Ising network of seven spins with a uniform cavity mode

With Pauli matrices X, Y, Z, and no cut-off on the quanta, whose energy is the unit,
H = h + a†a + gV(a + a†), g = 0.3,
h = X₁ + X₂ + X₃ + X₄ + X₅ + X₆ + X₇ + 0.25(Z₁Z₂ + Z₂Z₃ + Z₂Z₅ + Z₂Z₆ + Z₂Z₇ + Z₃Z₄ + Z₄Z₅ + Z₆Z₇),
V = Z₁ + Z₂ + Z₃ + Z₄ + Z₅ + Z₆ + Z₇.
Enclose the lowest energy E.

Bounds are rounded outwards (lower ones down, upper ones up). Gaps come from the printed numbers.

h has the lowest level −7.1216. With |A|² = A†A, dropping |a + gV|² leaves h − 0.09V² ≥ −7.763, where
V² = 7 + 2(Z₁Z₂ + Z₁Z₃ + Z₁Z₄ + Z₁Z₅ + Z₁Z₆ + Z₁Z₇ + Z₂Z₃ + Z₂Z₄ + Z₂Z₅ + Z₂Z₆ + Z₂Z₇ + Z₃Z₄ + Z₃Z₅ + Z₃Z₆ + Z₃Z₇ + Z₄Z₅ + Z₄Z₆ + Z₄Z₇ + Z₅Z₆ + Z₅Z₇ + Z₆Z₇).
The bound ignores the commutators
C = [h, V] = −2i(Y₁ + Y₂ + Y₃ + Y₄ + Y₅ + Y₆ + Y₇),
D = [V, C] = −4(X₁ + X₂ + X₃ + X₄ + X₅ + X₆ + X₇),
C†C = 28 + 8(Y₁Y₂ + Y₁Y₃ + Y₁Y₄ + Y₁Y₅ + Y₁Y₆ + Y₁Y₇ + Y₂Y₃ + Y₂Y₄ + Y₂Y₅ + Y₂Y₆ + Y₂Y₇ + Y₃Y₄ + Y₃Y₅ + Y₃Y₆ + Y₃Y₇ + Y₄Y₅ + Y₄Y₆ + Y₄Y₇ + Y₅Y₆ + Y₅Y₇ + Y₆Y₇).

Eigenstates have ⟨[H, Va]⟩ = ⟨(C − V)a − gV²⟩ = 0. Adding cg times this and its adjoint turns the square into |a + g(1 − c)V − gcC|², and leaves h − g²[(1 + c²)V² − c(1 − c)D + c²C†C]. Its lowest level, a lower bound on E for any c, is at least −7.510 at c = 0.15, −7.478 at 0.2, −7.472 at 0.25, −7.494 at 0.3 and −7.627 at 0.4 (near the best of eleven values tried, 60 ms in all). For c = 0.25 the operator is
h − 0.095625V² + 0.016875D − 0.005625C†C = −0.826875 + 0.9325(X₁ + X₂ + X₃ + X₄ + X₅ + X₆ + X₇) − 0.045(Y₁Y₂ + Y₁Y₃ + Y₁Y₄ + Y₁Y₅ + Y₁Y₆ + Y₁Y₇ + Y₂Y₃ + Y₂Y₄ + Y₂Y₅ + Y₂Y₆ + Y₂Y₇ + Y₃Y₄ + Y₃Y₅ + Y₃Y₆ + Y₃Y₇ + Y₄Y₅ + Y₄Y₆ + Y₄Y₇ + Y₅Y₆ + Y₅Y₇ + Y₆Y₇) + 0.05875(Z₁Z₂ + Z₂Z₃ + Z₂Z₅ + Z₂Z₆ + Z₂Z₇ + Z₃Z₄ + Z₄Z₅ + Z₆Z₇) − 0.19125(Z₁Z₃ + Z₁Z₄ + Z₁Z₅ + Z₁Z₆ + Z₁Z₇ + Z₂Z₄ + Z₃Z₅ + Z₃Z₆ + Z₃Z₇ + Z₄Z₆ + Z₄Z₇ + Z₅Z₆ + Z₅Z₇).

The adiabatic bound works with the coordinate q = (a + a†)/2 instead. The zero-point energy of an oscillator of frequency κ gives a†a ≥ (1 − κ²)q² − (1 − κ)/2, and what is left can be minimized at each q. The lowest level of h + 0.6qV is concave in q, so it lies above its chords, and its slope is at most 4.2 in size. At q = 0, ±0.4, …, ±2.8 it is at least −7.122, −7.254, −7.641, −8.257, −9.071, −10.054, −11.177, −12.414. With κ = 0.45 the worst piece is −6.867 − 0.9675q + 0.7975q² − 0.275, at q ≈ 0.607, so E ≥ −7.436. A finer and wider grid gives −7.407 at κ = 0.45, and a coherent state at q = 0 gives E ≤ −7.121.

Ritz gives −7.268 with 1 quantum, −7.307 with 2, −7.3252 with 4 and −7.3272873 with 8. From below, E ≥ x if every 128×128 pivot Fₙ = h + n − x − (n + 1)g²VFₙ₊₁⁻¹V is positive, where a completed square shows Fₙ ≥ n/2 for large n. With that and Ritz at 28 quanta, E is in [−7.3272970, −7.3272969] (0.5 s). Relative to the shift from h's level (≈ 0.206) the gaps are 212% (square), 70% (commutator) and 39% (adiabatic).

uncertified means | h | V² | D | C†C
lowest level at c = 0 | −6.90 | 9.58 | 27.37 | 20.37
at c = 0.25 | −6.94 | 9.12 | 27.36 | 21.65
Ritz state, with ⟨a†a⟩ ≈ 0.18 | −6.86 | 7.80 | 26.83 | 33.38

As g varies, with the lower bounds on the left:
g | square | commutator (c) | adiabatic (κ) | E | coherent state
0.075 | −7.154 | −7.138 (0.2) | −7.137 (0.97) | [−7.131, −7.130] | −7.121
0.15 | −7.253 | −7.188 (0.2) | −7.182 (0.88) | [−7.161, −7.160] | −7.121
0.225 | −7.439 | −7.286 (0.2) | −7.270 (0.75) | [−7.218, −7.217] | −7.121
0.3 | −7.763 | −7.472 (0.25) | −7.407 (0.45) | [−7.328, −7.327] | −7.121
0.45 | −9.964 | −9.769 (0.1) | −9.994 (0.05) | [−9.559, −9.558] | −9.495
0.6 | −16.586 | −16.526 (0.05) | −16.928 (0) | [−16.441, −16.440] | −16.418